Free energy of a mixed-spin Heisenberg cluster of seven sites

Quantum spins a, c, d, e, f, g of size 1 and b of size 2 have H = ΣJ S·S′ = a·b + b·c + b·d + b·e + b·g + 2 (a·c + a·f + d·g + f·g). With ħ and Boltzmann's constant 1, bound F = −T ln Z at T = 3.

Bounds are rounded outwards (lower ones down, upper ones up), and the gaps between them come from the printed numbers.

There are 3⁶ × 5 = 3645 states. With X = S(S + 1) = 2 and 6, the means mₙ of Hⁿ over them are m₁ = 0, m₂ = ΣJ²XX′/3 = (5×2×6 + 4×4×2²)/3 = 124/3 and, with two triangles, abc and bdg, m₃ = (2/3)ΣΠ(JX) − ΣJ³XX′/6 = (2/3)(2×48) − 188/6 = 98/3. Exact integer traces give the next ones as 13960/3, 11750, 2357920/3, 100087498/27.

Adding angular momenta, b·(a + c + d + e + g) ≥ −12, 2 a·(c + f) ≥ −6 and 2 g·(d + f) ≥ −6, so H ≥ −24. Parallel spins give the ceiling 18.

Z/3645 is the mean over the spectrum of φ(x) = exp(−(1/3)x), whose derivatives alternate in sign. A Gauss, Radau or Lobatto rule replaces the spectrum by a few weighted nodes with the same first K moments. It fixes none, one or both of those two ends as nodes, and the others are the roots of an orthogonal polynomial. By Hermite's remainder it overestimates Z if it has a node at −24, and otherwise underestimates it.
K = 2: Radau gives (31/463) φ(−24) + (432/463) φ(31/18) ≈ 199.59 + 0.53, so F ≥ −40.501.
   Radau gives (243/274) φ(−62/27) + (31/274) φ(18) ≈ 1.9067 + 0.0003, so F ≤ −26.539.
K = 3: Lobatto gives 0.029046 φ(−24) + 0.8964 φ(−421/586) + 0.07451 φ(18) ≈ 86.58 + 1.14 + 0.0002, so F ≥ −38.026.
   Gauss, from the roots of 186x² − 147x − 7688, gives 0.5307 φ(−6.046) + 0.4693 φ(6.836) ≈ 3.982 + 0.048, so F ≤ −28.784.
K = 4: Radau, from the roots of 51488x² − 198322x − 1856697, gives 0.0083376 φ(−24) + 0.6314 φ(−4.380) + 0.3603 φ(8.232) ≈ 24.854 + 2.719 + 0.023, so F ≥ −34.557.
   Radau, from the roots of 24965x² + 98492x − 760413, gives 0.367626 φ(−7.83352) + 0.6025 φ(3.888) + 0.02983 φ(18) ≈ 5.0052 + 0.1649 + 0.0001, so F ≤ −29.532.
K = 5: Lobatto, from the roots of x² + 1.2662x − 32.384, gives 0.0035299 φ(−24) + 0.46134 φ(−6.359) + 0.51243 φ(5.093) + 0.022703 φ(18) ≈ 10.522 + 3.842 + 0.094 + 6×10⁻⁵, so F ≥ −32.618.
   Gauss, from the roots of x³ − 2.302836x² − 110.7607x + 62.51722, gives 0.218690 φ(−9.73474) + 0.6264 φ(0.5595) + 0.1549 φ(11.48) ≈ 5.6115 + 0.5198 + 0.0034, so F ≤ −30.045.
K = 6: Radau, from the roots of x³ − 6.0496x² − 96.329x + 197.63, gives 0.0013349 φ(−24) + 0.29897 φ(−8.3406) + 0.5866 φ(1.897) + 0.1131 φ(12.49) ≈ 3.979 + 4.820 + 0.312 + 0.002, so F ≥ −31.233.
   Radau, from the roots of x³ + 4.855x² − 82.52x − 155.5, gives 0.139290 φ(−11.0496) + 0.5601 φ(−1.768) + 0.2871 φ(7.962) + 0.01350 φ(18) ≈ 5.540 + 1.010 + 0.020 + 3×10⁻⁵, so F ≤ −30.250.

Twenty traces took 15 s. Gaps are relative to −T ln 3645 − F, which is 5.79 at the last row's midpoint, and some odd K are skipped.
K | F ≥ | F ≤ | gap
6 | −31.233 | −30.250 | 17%
7 | −30.671 | −30.341 | 5.7%
8 | −30.474 | −30.375 | 1.7%
9 | −30.412 | −30.386 | 0.45%
10 | −30.3965 | −30.3899 | 0.11%
12 | −30.39135 | −30.39103 | 0.0055%
14 | −30.391099 | −30.391086 | 0.00022%
15 | −30.3910903 | −30.3910884 | 3.3×10⁻⁵%
For the lower bound at K = 6, the bond-by-bond floor −31 gives −32.509, and the floor −16.83 from a certified diagonalization gives −30.615.

The susceptibility has χT = tr M²e^(−H/T)/Z, with M = ΣSᶻ. The same rules bound that trace, on the spectrum weighted by M², and it is divided by the opposite bound on Z. The mean of M² over all states is ΣX/3 = 6, that of M²H is (2/9)ΣJXX′ = 184/9, and higher powers of H give 980/3, 76060/27, 140668/3, 137687948/243. With K = 12:
T | F ≥ | F ≤ | χT ≥ | χT ≤
12 | −100.088 | −100.087 | 4.556 | 4.557
6 | −52.422 | −52.421 | 3.554 | 3.555
3 | −30.392 | −30.391 | 2.388 | 2.389
3/2 | −21.54 | −21.39 | 1.31 | 1.70
3/4 | −21.36 | −18.06 | 0.009 | no useful bound